Confining the equilibrium size of ¹A₁ in two electrons on charges 3/2, 1/3, 1/3, 1/3 and 1/3 (centred tetrahedron)

Two electrons move in the continuum around fixed point charges: X(2), X(3), X(4) and X(5) form a regular tetrahedron, at a distance R from X(1) at its centre. In atomic units Ĥ = h₁ + h₂ + 1/r₁₂ + C/R, with h = −∇²/2 − (3/2)/r_X(1) − (1/3)/r_X(2) − (1/3)/r_X(3) − (1/3)/r_X(4) − (1/3)/r_X(5). Here C/R is the centres' exact repulsion, so C is 4·(1/2)/1 + 6·(1/9)/1.633 ≈ 2.408. The point group is Td, with X(1) at (0, 0, 0)R and X(2) at (0.58, 0.58, 0.58)R and the others placed by symmetry. E(R) is the lowest level in ¹A₁ (totally symmetric). Where is its minimum, with the shape held fixed?

Bounds are rounded outwards (lower ones down, upper ones up), C is rounded down in the bound for small R, and each chord's constant term comes from its rounded slope. Gaps and the percentage come from the printed numbers, and the gaps are rounded up.

At each size, h is replaced by certified lower bounds on its levels, and 1/r₁₂ by the smaller (Q r₁₂ Q)⁻¹ on a set Q of orbital pairs. That is Bazley's lower bound on E, and it also gives a ρ below the next level. A normalized ψ of K correlated Gaussians gives the upper bound λ, with residual r = (Ĥ − λ)ψ. For a shift c that makes Ĥ + c positive, (Ĥ − E)(Ĥ − ρ)/(Ĥ + c) ≥ 0. This weighted form of Temple's inequality puts E within the gap μ(ρ + c)/(ρ − λ) of λ, for a certified μ ≥ ⟨r|(Ĥ + c)⁻¹|r⟩, rounded up far enough to cover the rounding of λ. An uncertified scan with a small basis locates the well and guides the choice of sizes. At R = 2.25, where ρ = −0.966 and c = 5.93:

K | λ | weighted gap
8 | −1.5546 | 0.00592·4.964/0.5886 ≤ 0.0500
16 | −1.55692 | 0.000824·4.964/0.59092 ≤ 0.00693
32 | −1.557234 | 6.61×10⁻⁵·4.964/0.591234 ≤ 0.000555
64 | −1.5572581 | 5.79×10⁻⁶·4.964/0.5912581 ≤ 0.0000487

The well's lowest upper bound is U = −1.5572581, at R = 2.25. Other sizes, each with its own c, can do with fewer Gaussians where they lie well above that:

R | Bazley | ρ | K | λ | weighted gap | best lower bound L | seconds
0.6 | −0.5172 | 0.807 | 8 | −0.4705 | 0.00721·6.594/1.2775 ≤ 0.0373 | −0.5078 | 8.4
1.25 | −1.4772 | −0.560 | 16 | −1.44619 | 0.000826·5.314/0.88619 ≤ 0.00496 | −1.45115 | 14
1.7 | −1.5689 | −0.811 | 32 | −1.539245 | 7.69×10⁻⁵·5.173/0.728245 ≤ 0.000547 | −1.539792 | 25
1.95 | −1.5843 | −0.893 | 64 | −1.5533287 | 4.45×10⁻⁶·5.073/0.6603287 ≤ 0.0000342 | −1.5533629 | 68
2.08 | −1.5880 | −0.926 | 64 | −1.5561981 | 4.91×10⁻⁶·5.117/0.6301981 ≤ 0.0000399 | −1.5562380 | 59
2.155 | −1.5892 | −0.945 | 64 | −1.5569718 | 4.81×10⁻⁶·4.938/0.6119718 ≤ 0.0000389 | −1.5570107 | 72
2.19 | −1.5896 | −0.953 | 64 | −1.5571581 | 5.01×10⁻⁶·4.948/0.6041581 ≤ 0.0000411 | −1.5571992 | 74
2.25 | −1.5899 | −0.966 | 64 | −1.5572581 | 5.79×10⁻⁶·4.964/0.5912581 ≤ 0.0000487 | −1.5573068 | 69
2.295 | −1.5902 | −0.976 | 64 | −1.5571748 | 4.61×10⁻⁶·4.975/0.5811748 ≤ 0.0000395 | −1.5572143 | 57
2.325 | −1.5901 | −0.983 | 64 | −1.5570529 | 4.86×10⁻⁶·4.982/0.5740529 ≤ 0.0000422 | −1.5570951 | 61
2.39 | −1.5901 | −0.995 | 64 | −1.5566312 | 4.75×10⁻⁶·4.998/0.5616312 ≤ 0.0000423 | −1.5566735 | 63
2.5 | −1.5898 | −1.007 | 64 | −1.5555179 | 4.35×10⁻⁶·5.03/0.5485179 ≤ 0.0000399 | −1.5555578 | 58
2.7 | −1.5880 | −1.038 | 64 | −1.5526232 | 4.27×10⁻⁶·5.071/0.5146232 ≤ 0.0000421 | −1.5526653 | 71
3.05 | −1.5834 | −1.084 | 32 | −1.546293 | 5.87×10⁻⁵·4.927/0.462293 ≤ 0.000626 | −1.546919 | 25
3.7 | −1.5737 | −1.136 | 32 | −1.534477 | 7.60×10⁻⁵·5.014/0.398477 ≤ 0.000957 | −1.535434 | 22
4.7 | −1.5609 | −1.197 | 32 | −1.520355 | 4.39×10⁻⁵·5.091/0.323355 ≤ 0.000692 | −1.521047 | 24
6.3 | −1.5458 | −1.232 | 32 | −1.506337 | 3.33×10⁻⁵·5.186/0.274337 ≤ 0.000630 | −1.506967 | 22
8.8 | −1.5233 | −1.251 | 32 | −1.494641 | 2.12×10⁻⁵·5.276/0.243641 ≤ 0.000460 | −1.495101 | 20
12.5 | −1.5135 | −1.258 | 32 | −1.485944 | 2.19×10⁻⁵·5.35/0.227944 ≤ 0.000515 | −1.486459 | 24

Scaling lengths by R turns R²Ĥ into a kinetic energy plus R times a fixed potential, so R²E is concave and lies above its chords. Between sizes a and b, R²(E − U) is therefore at least its own chord less |U|(R − a)(b − R). Give each size with L > U the reach w = R√((L − U)/|U|), rounded down. By Cauchy–Schwarz, E stays above U between two sizes whose reaches add up to more than the step between them:

R | L − U | w | w + next w, against the step
0.6 | 1.0494581 | 0.492 | 0.818 > 0.65
1.25 | 0.1061081 | 0.326 | 0.506 > 0.45
1.7 | 0.0174661 | 0.18 | 0.2775 > 0.25
1.95 | 0.0038952 | 0.0975 | 0.1507 > 0.13
2.08 | 0.0010201 | 0.0532 | 0.0803 > 0.075
2.155 | 0.0002474 | 0.0271 | 0.0405 > 0.035
2.19 | 0.0000589 | 0.0134 | —
2.25 | −0.0000487 | no reach | —
2.295 | 0.0000438 | 0.0121 | 0.0358 > 0.03
2.325 | 0.0001630 | 0.0237 | 0.07 > 0.065
2.39 | 0.0005846 | 0.0463 | 0.1289 > 0.11
2.5 | 0.0017003 | 0.0826 | 0.2286 > 0.2
2.7 | 0.0045928 | 0.146 | 0.394 > 0.35
3.05 | 0.0103391 | 0.248 | 0.686 > 0.65
3.7 | 0.0218241 | 0.438 | 1.154 > 1
4.7 | 0.0362111 | 0.716 | 1.846 > 1.6
6.3 | 0.0502911 | 1.13 | 2.88 > 2.5
8.8 | 0.0621571 | 1.75 | 4.41 > 3.7
12.5 | 0.0707991 | 2.66 | —

For small R, uniting the centres and dropping the electrons' repulsion (1s², charge 17/6) gives E ≥ −289/36 + 2.4082/R, which is at least −0.01 up to R = 0.3. Its reach there is 0.299, and 0.791 > 0.3 joins it to R = 0.6. Over R ≤ 12.5, then, E is lowest between R = 2.19 and 2.295 (±2.3%), which proves a local minimum. The chords there, rounded down to R²E ≥ 7.6929815 − 6.9230432R and 8.0171831 − 7.0671328R, keep E above −1.557541 and −1.557417, so that minimum is in [−1.557541, −1.5572581]. Reaching R = 12.5 from there costs at least 0.0707991. Bazley's bounds alone first exceed U at R = 1.25 and 6.3, going outwards.